Lehmann's bounds on two ³B₂ levels of Be₂Li⁹⁺ (isosceles triangle with apex angle 120°, R = 1.25 bohr)

Two electrons move in the continuum around fixed nuclei: Be(1) and Be(2) are each a distance R from Li, at an angle of 120°, where R = 1.25. In atomic units Ĥ = h₁ + h₂ + 1/r₁₂, with h = −∇²/2 − 4/r_Be(1) − 3/r_Li − 4/r_Be(2). Energies omit the nuclear repulsion, 2·12/1.25 + 16/2.165 ≈ 26.590. The point group is C2v, with Be(1) at (0, 1.08, −0.17), Li at (0, 0, 0.45) and Be(2) at (0, −1.08, −0.17). In the sector ³B₂ (transforming like y), the levels are E₀ ≤ E₁ ≤ …, with each multiplet counted once. Enclose the lowest few together.

Energy bounds are rounded outwards (lower ones and ρ down, upper ones up), and certified gaps are rounded up. The height above E₀ and its percentage come from the printed bounds.

The states of h below −2.98 are counted by the eigenvalues above 1 of its Birman–Schwinger kernel. Expanding that in 1950 Sturmians, with a bound on the rest, shows that eigenvalue number 27 is at most 0.985, so there are only 26: 11×a₁ + 7×b₂ + 5×b₁ + 3×a₂. Gaussian orbitals |i⟩ approximate those, and 2×b₁ + 3×b₂ + 4×a₁ + a₂ more allow for correlation. Bounds on their residuals prove h ≥ Σ eᵢ|i⟩⟨i| − 2.98(1 − P), where P projects on all 36. These are the main ones used below, with their radius about the centre of charge, their mean inverse distance from each kind of centre (which shows where they sit) and their e:

orbital | √⟨r²⟩ | ⟨1/r_Be(1)⟩ | ⟨1/r_Li⟩ | e
1a₁ | 1.08 | 2.02 | 1.07 | −12.472
1b₂ | 1.14 | 2.23 | 0.83 | −12.291
2a₁ | 0.777 | 1.07 | 2.89 | −10.611
3a₁ | 1.06 | 0.89 | 1.07 | −6.780
2b₂ | 1.2 | 0.96 | 1.16 | −6.196
4a₁ | 1.6 | 0.71 | 0.98 | −5.471
3b₂ | 1.5 | 0.91 | 0.76 | −5.219
5a₁ | 1.5 | 0.82 | 1.00 | −5.095

Without repulsion a configuration has its bare energy, the sum of its e. A state with an electron outside P is only known to lie above −12.472 − 2.98 = −15.452, a ceiling on every bound from these orbitals. Bazley's projection restores part of the repulsion: by Cauchy–Schwarz, 1/r₁₂ is at least the operator that is (Q r₁₂ Q)⁻¹ on a set Q of configurations and 0 elsewhere, so that replacement lowers every level.

Alone in Q, a configuration is lifted by 1/⟨r₁₂⟩, which is less than its true ⟨1/r₁₂⟩, while the others stay at their bare energies. The lowest few are:

sector | configuration | bare | ⟨r₁₂⟩ | bare + 1/⟨r₁₂⟩ | ⟨1/r₁₂⟩
³B₂ | 1a₁ 1b₂ | −12.472 − 12.291 = −24.763 | 2.042 | −24.27 | 0.519
³B₂ | 1b₂ 2a₁ | −12.291 − 10.611 = −22.902 | 1.428 | −22.20 | 0.794
³B₂ | 1b₂ 3a₁ | −12.291 − 6.780 = −19.071 | 1.447 | −18.38 | 0.818
³B₂ | 1a₁ 2b₂ | −12.472 − 6.196 = −18.668 | 1.494 | −18.00 | 0.836
³B₂ | 1b₂ 4a₁ | −12.291 − 5.471 = −17.762 | 1.840 | −17.22 | 0.641
³B₂ | 1a₁ 3b₂ | −12.472 − 5.219 = −17.691 | 1.668 | −17.09 | 0.804
³B₂ | 1b₂ 5a₁ | −12.291 − 5.095 = −17.386 | 1.703 | −16.80 | 0.755

That projection supplies a ρ ≤ Eₙ. Take the lowest n Ritz functions ψ of K correlated Gaussians, with upper bounds λ and residuals r = (Ĥ − λ)ψ. If their matrix of (Ĥ − x)(Ĥ − ρ) has k negative eigenvalues, then at least k levels lie between x and ρ, so Eₙ₋ₖ > x. That is Lehmann's bound. Even with half its kinetic energy, h is certified to stay above −26. So with T the electrons' kinetic energy and any s > 0, Ĥ + c ≥ (T + s)/2 for c = 52 + s/2. Dividing the product by Ĥ + c gives a weighted bound, in which (ρ + c)μ takes the place of ‖r‖² when x is near λ, for a certified μ ≥ 2⟨r|(T + s)⁻¹|r⟩. For comparison, "one by one" estimates the gap from applying that to single functions from the top down, each taking as its ρ the better of the result for the level above and Bazley's bound on it.

³B₂ has 15·10 (a₁⊗b₂) + 7·4 (b₁⊗a₂) = 178 configurations. With Q made from the lowest orbitals:

orbitals | size of Q | E₀ ≥ | E₁ ≥ | E₂ ≥
2 | 1 | −24.274 | −22.902 | −19.071
3 | 2 | −24.264 | −22.176 | −19.071
4 | 3 | −24.261 | −22.176 | −18.668
6 | 6 | −24.260 | −22.154 | −18.375
9 | 13 | −24.257 | −22.143 | −18.345
13 | 26 | −24.256 | −22.138 | −18.339
26 | 92 | −24.255 | −22.133 | −18.325
31 | 125 | −24.254 | −22.128 | −18.321
36 | 178 | −24.253 | −22.121 | −18.311

Take n = 2, ρ = −18.311, s = 10 and c = 57. In brackets is each Ritz value's gap to its weighted lower bound, with both rounded outwards:

K | λ₀ | λ₁ | seconds
8 | −24.110 (1.584) | −21.928 (2.696) | 0.4
16 | −24.222 (0.250) | −22.047 (0.685) | 0.9
32 | −24.236 (0.031) | −22.076 (0.121) | 2.4
64 | −24.2385 (0.0044) | −22.082 (0.014) | 7.4
128 | −24.23878 (0.00043) | −22.0829 (0.0017) | 23
256 | −24.238809 (0.000077) | −22.08301 (0.00019) | 79

At K = 256, the certified gaps compare with the estimates from the matrix's diagonal alone:

level | ‖r‖²/(ρ − λ) | unweighted gap | μ(ρ + c)/(ρ − λ) | weighted gap | one by one
E₀ | 1.32/5.927809 ≈ 0.22 | 0.23 | 1.16×10⁻⁵·38.689/5.927809 ≈ 7.6×10⁻⁵ | 0.000077 | 0.00019
E₁ | 1.68/3.77201 ≈ 0.45 | 0.45 | 1.74×10⁻⁵·38.689/3.77201 ≈ 0.00018 | 0.00019 | 0.00018

level | leading configurations (uncertified) | best enclosure | height above E₀
E₀ | 1a₁ 1b₂ over 99% | [−24.238886, −24.238809] | —
E₁ | 1b₂ 2a₁ over 99% | [−22.08320, −22.08301] | [2.155609, 2.155876] (±0.0062%)